One electron on the bare nuclei of C₄H₃NO (SMILES CC#CN=C=O)

The 9 nuclei of C₄H₃NO are fixed by this idealized Z-matrix, in bohr and degrees:
C1
C2 C1 2.75
C3 C2 2.25 C1 180
N4 C3 2.55 C2 180
C5 N4 2.2 C3 110
O6 C5 2.2 N4 180
H7 C1 2.05 C2 111 C5 −125
H8 C1 2.05 C2 111 H7 120
H9 C1 2.05 C2 111 H7 −120
One nonrelativistic electron in ℝ³ has H = −½Δ − Σ Zᵢ/rᵢ in atomic units. We enclose the deepest levels of this ion, C₄H₃NO⁴¹⁺.

Bounds are rounded outwards (lower ones down, upper ones up). Percentages come from the printed numbers.

Near a nucleus Z, the other 8 attract by Φ + U₁ + U₂ + …, where the multipole Uₗ has the angular mean square (Mₗrˡ)²/(2l+1), so M₁ is the field. Its 1s level should be near e = −Z²/2 − Φ. Distances are shown rounded, but all sums use them unrounded.
C1: Φ = 6/2.75 + 6/5 + 7/7.55 + 6/8.56 + 8/9.95 + 3×1/2.05 ≈ 7.277, so e ≈ −25.277. The fields, 0.79 from C2, 0.24 from C3, 0.24 from H7, 0.24 from H8 and 4 more, combine to M₁ = 1.05; M₂ = 0.261 and M₃ = 0.219.
C2: Φ = 6/2.75 + 6/2.25 + 7/4.8 + 6/5.92 + 8/7.54 + 3×1/3.98 ≈ 9.135, so e ≈ −27.135. The fields, 1.2 from C3, 0.79 from C1, 0.30 from N4, 0.17 from C5 and 4 more, combine to M₁ = 0.819; M₂ = 0.944 and M₃ = 0.142.
C3: Φ = 6/5 + 6/2.25 + 7/2.55 + 6/3.90 + 8/5.79 + 3×1/6.05 ≈ 10.029, so e ≈ −28.029. The fields, 1.2 from C2, 1.1 from N4, 0.40 from C5, 0.24 from C1 and 4 more, combine to M₁ = 0.387; M₂ = 1.08 and M₃ = 0.081.
N4: Φ = 6/7.55 + 6/4.8 + 6/2.55 + 6/2.2 + 8/4.4 + 3×1/8.50 ≈ 9.296, so e ≈ −33.796. The fields, 1.2 from C5, 0.92 from C3, 0.41 from O6, 0.26 from C2 and 4 more, combine to M₁ = 1.73; M₂ = 0.660 and M₃ = 0.370.
C5: Φ = 6/8.56 + 6/5.92 + 6/3.90 + 7/2.2 + 8/2.2 + 1/9.70 + 1/9.04 + 1/9.64 ≈ 10.390, so e ≈ −28.390. The fields, 1.7 from O6, 1.4 from N4, 0.40 from C3, 0.17 from C2 and 4 more, combine to M₁ = 0.546; M₂ = 1.46 and M₃ = 0.054.
O6: Φ = 6/9.95 + 6/7.54 + 6/5.79 + 7/4.4 + 6/2.2 + 1/11.2 + 1/10.0 + 1/11.1 ≈ 7.032, so e ≈ −39.032. The fields, 1.2 from C5, 0.36 from N4, 0.18 from C3, 0.11 from C2 and 4 more, combine to M₁ = 1.92; M₂ = 0.678 and M₃ = 0.278.

Cutting space into disjoint balls and their exterior, with Neumann conditions, lowers every level. For a nucleus alone in a ball of radius d, the slopes of hydrogen's regular s and p solutions at Zd give floors, in units of Z²: O (d = 1) has its first two levels above −0.501×64 and −0.159×64; N (d = 0.8) has its first two levels above −0.503×49 and −0.181×49; C (d = 0.8) has its first two levels above −0.509×36 and −0.193×36; H (d = 0.6) has no level under −2.557. In C5's ball the others attract by at most Σ Z/(distance − 0.8) ≈ 6/7.76 + 6/5.12 + 6/3.10 + 7/1.4 + 8/1.4 + 1/8.90 + 1/8.24 + 1/8.84, which rounds up to 15.0. The exterior's potential is harmonic, so it is lowest on some ball's surface. For each ball, here are that attraction, the floors under its first two levels, and the floor under the potential on its surface.
ball | others | first | second | surface
C1 | 9.6 | −28.0 | −16.6 | −17.1
C2 | 12.3 | −30.7 | −19.3 | −19.8
C3 | 13.7 | −32.1 | −20.7 | −21.2
N4 | 12.8 | −37.5 | −21.7 | −21.6
C5 | 15.0 | −33.4 | −22.0 | −22.5
O6 | 10.3 | −42.4 | −20.5 | −18.3
H8 (the worst H) | 10.2 | −12.8 | – | −11.9
So at most 6 levels lie under ρ = −22.5, set by C5's surface, and the ground energy is at least −42.4, against −882 for the united atom.

With that count, Temple's lower bound lies about σ²/(−22.5 − e) under the energy of a trial function with variance σ². A plain 1s has σ² ≈ M₁²/Z² + 9M₂²/2Z⁴ + 45M₃²/Z⁶. The factor 1 + Σ Uₗ(1/(lZ²) + r/((l+1)Z)), over l ≤ L, cancels those multipoles and gains about 9M₁²/4Z⁴ + 15M₂²/2Z⁶ + 525M₃²/8Z⁸.
C1: σ² ≈ 1.05²/36 + 0.261²/288 + 0.219²/1037 ≈ 0.031, and with every remainder bounded it is at most 0.032, costing 0.032/2.78 = 0.012. Polarizing gains 0.0019 + 1.1×10⁻⁵ + 1.9×10⁻⁶, and leaves σ² ≤ 0.00048, 0.00012, 5.1×10⁻⁵ for L = 1, 2, 3.
C2: σ² ≈ 0.819²/36 + 0.944²/288 + 0.142²/1037 ≈ 0.022, and with every remainder bounded it is at most 0.022, costing 0.022/4.64 = 0.0047. Polarizing gains 0.0012 + 0.00014 + 7.9×10⁻⁷, and leaves σ² ≤ 0.0036, 0.00011, 6.6×10⁻⁵ for L = 1, 2, 3.
C3: σ² ≈ 0.387²/36 + 1.08²/288 + 0.081²/1037 ≈ 0.0082, and with every remainder bounded it is at most 0.0085, costing 0.0085/5.53 = 0.0015. Polarizing gains 0.00026 + 0.00019 + 2.6×10⁻⁷, and leaves σ² ≤ 0.0043, 5.2×10⁻⁵, 4.3×10⁻⁵ for L = 1, 2, 3.
N4: σ² ≈ 1.73²/49 + 0.660²/534 + 0.370²/2614 ≈ 0.062, and with every remainder bounded it is at most 0.063, costing 0.063/11.3 = 0.0056. Polarizing gains 0.0028 + 2.8×10⁻⁵ + 1.6×10⁻⁶, and leaves σ² ≤ 0.00100, 0.00015, 7.1×10⁻⁵ for L = 1, 2, 3.
C5: σ² ≈ 0.546²/36 + 1.46²/288 + 0.054²/1037 ≈ 0.016, and with every remainder bounded it is at most 0.017, costing 0.017/5.89 = 0.0029. Polarizing gains 0.00052 + 0.00034 + 1.1×10⁻⁷, and leaves σ² ≤ 0.0079, 0.00016, 0.00016 for L = 1, 2, 3.
O6: σ² ≈ 1.92²/64 + 0.678²/910 + 0.278²/5825 ≈ 0.058, and with every remainder bounded it is at most 0.059, costing 0.059/16.5 = 0.0036. Polarizing gains 0.0020 + 1.3×10⁻⁵ + 3.0×10⁻⁷, and leaves σ² ≤ 0.00073, 5.5×10⁻⁵, 3.6×10⁻⁵ for L = 1, 2, 3.

Lehmann's method treats the 6 functions together: if (H−λ)(H−ρ) is negative on the span of m of them, m levels lie between λ and ρ. Terms between sites are bounded by Cauchy–Schwarz. This and Ritz's upper bounds take 0.7 s of interval arithmetic. The table has each level's enclosure without polarization, its widths before rounding as L grows, and the best enclosure.
level | near | L=0 | widths at L=1, 2, 3 | best | width/Φ
1 | O6 | [−39.0352, −39.0316] | 4×10⁻⁵, 3×10⁻⁶, 2×10⁻⁶ | [−39.033696, −39.033693] | 4×10⁻⁵%
2 | N4 | [−33.8015, −33.7959] | 9×10⁻⁵, 1×10⁻⁵, 6×10⁻⁶ | [−33.798766, −33.798759] | 8×10⁻⁵%
3 | C5 | [−28.3923, −28.3895] | 0.001, 4×10⁻⁵, 4×10⁻⁵ | [−28.39042, −28.39038] | 0.0004%
4 | C3 | [−28.0310, −28.0293] | 0.0008, 2×10⁻⁵, 1×10⁻⁵ | [−28.02986, −28.02984] | 0.0002%
5 | C2 | [−27.1400, −27.1351] | 0.0008, 3×10⁻⁵, 2×10⁻⁵ | [−27.13651, −27.13647] | 0.0004%
6 | C1 | [−25.289, −25.277] | 0.0002, 4×10⁻⁵, 2×10⁻⁵ | [−25.27931, −25.27928] | 0.0004%

The C levels spread over at least 3.11, from C5 up to C1. To more digits N4's e is in [−33.7959211, −33.7959210], so level 2 lies between 0.00283 and 0.00285 below it. The balls' −42.4 was 8.6% too low.